Casimir inequalities for a spin-½ Heisenberg strip with five sites, one triangle and one pendant spin per cell

Each cell n ∈ ℤ has spins aₙ, bₙ, cₙ, dₙ and fₙ of length ½ (ħ = 1), and

H = Σₙ [aₙ·bₙ + bₙ·cₙ + aₙ·cₙ − cₙ·dₙ − dₙ·aₙ₊₁ + dₙ·fₙ].

Bound the ground-state energy per cell, e, in exact rationals by adding angular momenta.

Bounds and percentage ranges are rounded outwards (lower ends down, upper ends up), but a fraction's decimal after ≈ is rounded to the nearest. The gap and percentages come from the printed bounds.

Averaged over n, let x = ⟨aₙ·bₙ + bₙ·cₙ⟩/2, y = ⟨aₙ·cₙ⟩, z = ⟨cₙ·dₙ + dₙ·aₙ₊₁⟩/2 and u = ⟨dₙ·fₙ⟩, so that e = 2x + y − 2z + u. A block here is two groups of spins, with one coupling inside each and one between them. The pairs in a group of total length A add up to [A(A + 1) − Σs(s + 1)]/2, and groups of lengths A ≥ B have a scalar product in [−B(A + 1), AB]. A block's lowest level, averaged over its images under the lattice's symmetries, is a linear inequality on the means, and a linear program combines these.

Single bonds give x ≥ −3/4, y ≥ −3/4, z ≤ 1/4 and u ≥ −3/4, so e ≥ −3/2 − 3/4 − 1/2 − 3/4 = −7/2 = −3.5.

Blocks of three spins:
- (a₁ + b₁ + c₁)² ≥ 3/4 (spin ½ or more) puts its three pairs' sum at or above (3/4 − 3×3/4)/2, so 2x + y ≥ −3/4 (the last optimum had −9/4).
Then e = (2x + y) − 2z + u ≥ −3/4 − 1/2 − 3/4 = −2. An optimal point is x = 0, y = −3/4, z = 1/4, u = −3/4. Such blocks of four, five or six gain nothing in x, y, z and u alone.

All two-group blocks of up to six among seven consecutive spins (ordered a₁, b₁, c₁, d₁, f₁, a₂, …), with 19 unknowns, stay at −2.

From above, take products of blocks in which two groups at full length are coupled to their least total spin. The projection theorem gives the moments, and a bond between blocks has their product. Periods of 1 and 2 cells were searched.
- Single spins, repeated every cell: point a₁, c₁, d₁ up and b₁, f₁ down. Then x = −1/4, y = 1/4, z = 1/4 and u = −1/4, so e ≤ −1.
- Pairs, repeated every cell: couple b₁ with c₁ to a singlet, so that ⟨b₁·c₁⟩ = −3/4; likewise d₁ with f₁; point a₁ up. Then x = (0 − 3/4)/2 = −3/8, y = 0, z = 0 and u = −3/4, so e ≤ −3/2 = −1.5.
- Up to five spins, repeated every two cells: couple b₁ with c₁ to a singlet, so that ⟨b₁·c₁⟩ = −3/4; likewise d₁ with f₁; likewise a₂ with b₂; couple c₂ + d₂ (spin 1) with f₂ to total spin ½, pointing up, so that, for example, ⟨c₂·f₂⟩ = −1/2, ⟨cᶻ₂⟩ = 1/3 and ⟨fᶻ₂⟩ = −1/6; point a₁ up. Then x = (2×0 − 2×3/4)/4 = −3/8, y = 0, z = (2×0 + 1/4 + 1/6)/4 = 5/48 and u = (−3/4 − 1/2)/2 = −5/8, so e ≤ −19/12 ≈ −1.5833.

Numerically, locally translation-invariant density matrices on 11 spins certify e ≥ −1.7449 (1 s for the best cluster tried), and a matrix-product state of bond dimension 32 certifies e ≤ −1.7374 (2 s). The gap between the rational bounds −2 and −19/12 is 0.4167, about 24% of |e| ≈ 1.7374. By the numerical bounds, the rational lower bound's own error is 61 to 64% of that gap.

The matrix-product state has x = −0.377, y = 0.020, z = 0.183 and u = −0.638 (uncertified). Its excess over −2 is the sum of each inequality's slack times its multiplier:

inequality | slack | multiplier | product
2x + y ≥ −3/4 | 0.016 | 1 | 0.016
z ≤ 1/4 | 0.067 | 2 | 0.134
u ≥ −3/4 | 0.112 | 1 | 0.112

These products, from the rounded means, add up to 0.262.